The vorticity at which a superconducting ring nucleates in a non-uniform field

The linearized Ginzburg–Landau operator H = (−i∇ − A)² acts on the continuum ring 2/3 < r < 1, with ψ = 0 at r = 2/3 and ∂ψ/∂r = −2ψ at r = 1. The field is B = 4 + 8r², in the hole too, so A_φ = 2r + 2r³. Which angular factor e^(imφ) has the lowest level E, and what is E?

Bounds are rounded outwards (lower ones down, upper ones up). Gaps come from the printed numbers.

The enclosed flux is Φ = 2r² + 2r⁴ quanta, and sector m has the potential (m − Φ)²/r². Since 104/81 ≤ Φ ≤ 4, any m < 1 or m > 4 has a higher potential everywhere than the nearer of those two, and can't be lowest. Put r = 2/3 + (1/3)x and call the radial function f(x). For f > 0 obeying the boundary conditions, a sector's lowest level lies within the range of Hf/f (Barta). When its numerator and denominator are expanded in x^j(1 − x)^(n − j), with n the larger degree, Hf/f is a weighted mean of the ratios of their coefficients. Numerical solutions suggest separating the sectors at 31.1.

m = 3: Hf = [−(26244 + 26244x + 6561x²)f″ − (13122 + 6561x)f′ + (19321 − 37808x + 148x² + 13504x³ + 8152x⁴ + 2656x⁵ + 520x⁶ + 64x⁷ + 4x⁸)f]/(2916 + 2916x + 729x²), with f′(1) = −(2/3)f(1).
  f = x(76 − 19x − 27x² − 9x³ + 15x⁴ − 3x⁵), f′ = 76 − 38x − 81x² − 36x³ + 75x⁴ − 18x⁵,
  Hf/f = (6717196 + 5406891x − 2764200x² − 3680187x³ + 1126848x⁴ − 235467x⁵ − 236940x⁶ + 52020x⁷ + 42912x⁸ + 8900x⁹ − 852x¹⁰ − 636x¹¹ − 132x¹² − 12x¹³)/(221616 + 166212x − 78732x² − 118827x³ − 2187x⁴ + 28431x⁵ + 2187x⁶ − 2187x⁷).
The ratios are 6717196/221616 ≈ 30.31, 92730439/3047220 ≈ 30.43, 586059780/19201860 ≈ 30.52, 2243886475/73367289 ≈ 30.58, 5804605138/189501363 ≈ 30.63, 10709647047/349165485 ≈ 30.67, 14493603420/471843063 ≈ 30.72, 14559231546/473170572 ≈ 30.77, 10846997388/351890487 ≈ 30.82, 5912391933/191553498 ≈ 30.87, 2287599084/74140029 ≈ 30.86, 593414019/19309023 ≈ 30.73, 92155806/3031182 ≈ 30.40, 6436341/216513 ≈ 29.73, all below 31.1.

m = 1: Hf = [−(26244 + 26244x + 6561x²)f″ − (13122 + 6561x)f′ + (529 + 6256x + 21532x² + 18688x³ + 8800x⁴ + 2656x⁵ + 520x⁶ + 64x⁷ + 4x⁸)f]/(2916 + 2916x + 729x²).
  f = x(36 − 9x − 20x² + 8x³), f′ = 36 − 18x − 60x² + 32x³,
  Hf/f = (3640716 + 1873827x − 1050080x² − 481716x³ − 231984x⁴ − 185088x⁵ − 31680x⁶ + 14904x⁷ + 10416x⁸ + 2844x⁹ + 432x¹⁰ + 32x¹¹)/(104976 + 78732x − 58320x² − 41553x³ + 8748x⁴ + 5832x⁵).
The ratios are 3640716/104976 ≈ 34.68, 41921703/1233468 ≈ 33.99, 217927570/6502680 ≈ 33.51, 675107919/20297547 ≈ 33.26, 1384406928/41666724 ≈ 33.23, 1972010718/59037336 ≈ 33.40, 1988915148/58882788 ≈ 33.78, 1417870494/41312430 ≈ 34.32, 698326596/19965852 ≈ 34.98, 225429399/6324804 ≈ 35.64, 42685866/1180980 ≈ 36.14, 3562623/98415 ≈ 36.20, all above 31.1.

m = 2: Hf = [−(26244 + 26244x + 6561x²)f″ − (13122 + 6561x)f′ + (3364 − 15776x + 10840x² + 16096x³ + 8476x⁴ + 2656x⁵ + 520x⁶ + 64x⁷ + 4x⁸)f]/(2916 + 2916x + 729x²).
  f = x(200 − 50x − 95x² + 7x³ + 31x⁴ − 9x⁵), f′ = 200 − 100x − 285x² + 28x³ + 155x⁴ − 54x⁵,
  Hf/f = (18256280 + 14483154x − 10596317x² − 7754674x³ + 2564145x⁴ + 260592x⁵ − 243324x⁶ + 195228x⁷ + 84684x⁸ + 3412x⁹ − 7716x¹⁰ − 2668x¹¹ − 452x¹² − 36x¹³)/(583200 + 437400x − 277020x² − 293058x³ + 41553x⁴ + 69255x⁵ − 3645x⁶ − 6561x⁷).
The ratios are 18256280/583200 ≈ 31.30, 251814794/8019000 ≈ 31.40, 1587191371/50461380 ≈ 31.45, 6052870083/192323322 ≈ 31.47, 15581754050/495090873 ≈ 31.47, 28590978852/908638722 ≈ 31.47, 38465239590/1222654743 ≈ 31.46, 38407407498/1220800896 ≈ 31.46, 28450635696/904163391 ≈ 31.47, 15433297902/490399758 ≈ 31.47, 5954859099/189257877 ≈ 31.46, 1546386147/49194378 ≈ 31.43, 242061534/7715736 ≈ 31.37, 17242308/551124 ≈ 31.29, all above 31.1.

m = 4: Hf = [−(26244 + 26244x + 6561x²)f″ − (13122 + 6561x)f′ + (48400 − 59840x − 10544x² + 10912x³ + 7828x⁴ + 2656x⁵ + 520x⁶ + 64x⁷ + 4x⁸)f]/(2916 + 2916x + 729x²).
  f = x(20 − 5x − 6x² − 2x³ + 2x⁴), f′ = 20 − 10x − 18x² − 8x³ + 10x⁴,
  Hf/f = (2175224 + 503256x − 162714x² − 437828x³ + 53694x⁴ − 150084x⁵ − 92760x⁶ − 11088x⁷ + 6984x⁸ + 3868x⁹ + 888x¹⁰ + 120x¹¹ + 8x¹²)/(58320 + 43740x − 17496x² − 26973x³ − 4374x⁴ + 4374x⁵ + 1458x⁶).
The ratios are 2175224/58320 ≈ 37.30, 26605944/743580 ≈ 35.78, 148937886/4312764 ≈ 34.53, 504163392/15034167 ≈ 33.53, 1148564232/35051049 ≈ 32.77, 1853843868/57522474 ≈ 32.23, 2171823840/68065272 ≈ 31.91, 1858398876/58445388 ≈ 31.80, 1150539876/36098622 ≈ 31.87, 501102936/15619554 ≈ 32.08, 145063710/4487724 ≈ 32.32, 24879312/767637 ≈ 32.41, 1889568/59049 ≈ 32.00, all above 31.1.

So the ground state has m = 3. Polynomials fitted to flatten Hf/f about the numerical energies, checked exactly, for it and for m = 2, which lies about 0.832 higher:
degree | E ≥ | E ≤ | m = 2 level ≥ | ≤ | E's gap/splitting | seconds
3 | 23 | 44 | 20 | 47 | 25 | 0.01
4 | 28.9 | 35.0 | 30.4 | 33.8 | 7.3 | 0.02
6 | 30.563 | 30.633 | 31.407 | 31.451 | 0.084 | 0.02
8 | 30.5965 | 30.5990 | 31.42903 | 31.42991 | 0.0030 | 0.03
11 | 30.5977690 | 30.5977723 | 31.42946971 | 31.42946992 | 4.0e-6 | 0.05

The candidate sectors' lowest levels are about 34.797 (m = 1), 31.4295 (m = 2), 30.5978 (m = 3) and 32.281 (m = 4).

The lowest sector as B is scaled:
factor | m | lower | upper
0.3 | 1 | 30.1152 | 30.1153
0.55 | 2 | 30.4479 | 30.4480
0.85 | 2 | 30.6233 | 30.6234
1 | 3 | 30.5977 | 30.5978
1.1 | 3 | 30.6865 | 30.6866
So E is lower at factor 1 than at 0.85, although the field is stronger.